Six quantum particles joined as a network of 7 bonds: bounds from springs

Six distinguishable particles of mass 1, except that numbers 1 and 4 have mass 2, move in the two-dimensional continuum at zero total momentum. They are bonded along 12, 13, 14, 23, 45, 46, 56, and H = Σpᵢ²/2mᵢ + Σ_bonds v(r), with ħ = 1. Bound the ground-state energy E for v = −1/r and v = r⁴.

Bounds are rounded outwards (lower ones down, upper ones up), and the constants in their formulas in the safe direction. Percentages come from the printed numbers.

If the kinetic energy is at least Σap², with each p conjugate to its bond, then E is at least the sum of the lowest levels e(a) of ap² + v. The naive split divides each particle's 1/2m equally among its bonds. Any springs kr²/2 on the bonds give a split that wastes nothing: if their ground state has ⟨r²⟩ = D on a bond, then a = kD²/2 and p = Σₗ⟨rₗ·r⟩pₗ/⟨r²⟩ (optimized Hall–Post). In the tables D, a and e are rounded down in turn, and sums count each bond of a row. For k = 1 the normal modes' z = ω² solve (z − 2)(z − 3)²(z² − 3z + 1) = 0, and are 0.3820, 2, 2.618, 3, 3, so Σω = ΣD ≈ 7.114.
bonds | naive a | D | a
12, 13, 45, 46 | 1/12 + 1/4 = 1/3 | 0.97763 | 0.47788
14 | 1/12 + 1/12 = 1/6 | 0.89442 | 0.39999
23, 56 | 1/4 + 1/4 = 1/2 | 1.15470 | 0.66666

For v = −1/r, scaling gives e(a) = −1/a. The best springs obey k ∝ 1/D^(3/2), solved by iteration (0.04 s) and rounded.
bond | naive e | e at k = 1 | tuned k | D | a | e
12 (×4) | −3.000 | −2.093 | 0.57 | 1.3336 | 0.5068 | −1.974
14 | −6.000 | −2.501 | 1 | 0.9186 | 0.4219 | −2.371
23 (×2) | −2.000 | −1.501 | 0.39 | 1.7213 | 0.5777 | −1.732
Summing over bonds gives E ≥ −22.000 (naive), −13.875 (k = 1) and −13.731 (tuned k). Parabolas α + 1.67 kr²/2 that touch v lie above it, so envelope theory gives Σα + Σω ≤ −10.282 + 5.302 × √1.67, and E ≤ −3.430. A Gaussian with variances sD has ⟨H⟩ ≤ 1.3255/s − 7.5592/√s, so E ≤ −10.777 at s = 0.123. Write it as exp(−ρ²/4s). Any function of this hyperradius ρ sees at most −0.53020∇² − 22.057/ρ in 10 dimensions, the operator that reproduces those terms, so E ≤ −11.328. A sum of 50 Gaussians reaches −12.788 (10 s).
Thus −13.731 ≤ E ≤ −12.788. Relative to the best upper bound, the three splits fall short by 72%, 8.5% and 7.4%, and the envelope misses by 73%. Tuning the springs closes 13% of the gap left at k = 1.

For v = r⁴, scaling gives e(a) ≥ 2.34482 a^(2/3). The best springs obey k ∝ D, solved by iteration (0.05 s) and rounded.
bond | naive e | e at k = 1 | tuned k | D | a | e
12 (×4) | 1.127 | 1.43325 | 0.87 | 1.03434 | 0.46538 | 1.40814
14 | 0.710 | 1.27294 | 0.83 | 0.97944 | 0.39811 | 1.26895
23 (×2) | 1.477 | 1.78942 | 1 | 1.18056 | 0.69686 | 1.84306
Summing over bonds gives E ≥ 8.172 (naive), 10.58478 (k = 1) and 10.58763 (tuned k). Parabolas α + 2.82 kr²/2 that touch v lie below it, so envelope theory gives Σα + Σω ≥ −2.842 + 6.773 × √2.82, and E ≥ 8.531. A Gaussian with variances sD has ⟨H⟩ ≤ 1.6934/s + 64.211 s², so E ≤ 10.752 at s = 0.236. Functions of its hyperradius see at most −0.67736∇² + 0.53510 ρ⁴ in 10 dimensions, so E ≤ 10.694. A sum of 50 Gaussians reaches 10.626 (2.1 s).
Thus 10.58763 ≤ E ≤ 10.626. Relative to the best upper bound, the three splits fall short by 23%, 0.39% and 0.36%, and the envelope misses by 20%. Tuning the springs closes 7% of the gap left at k = 1.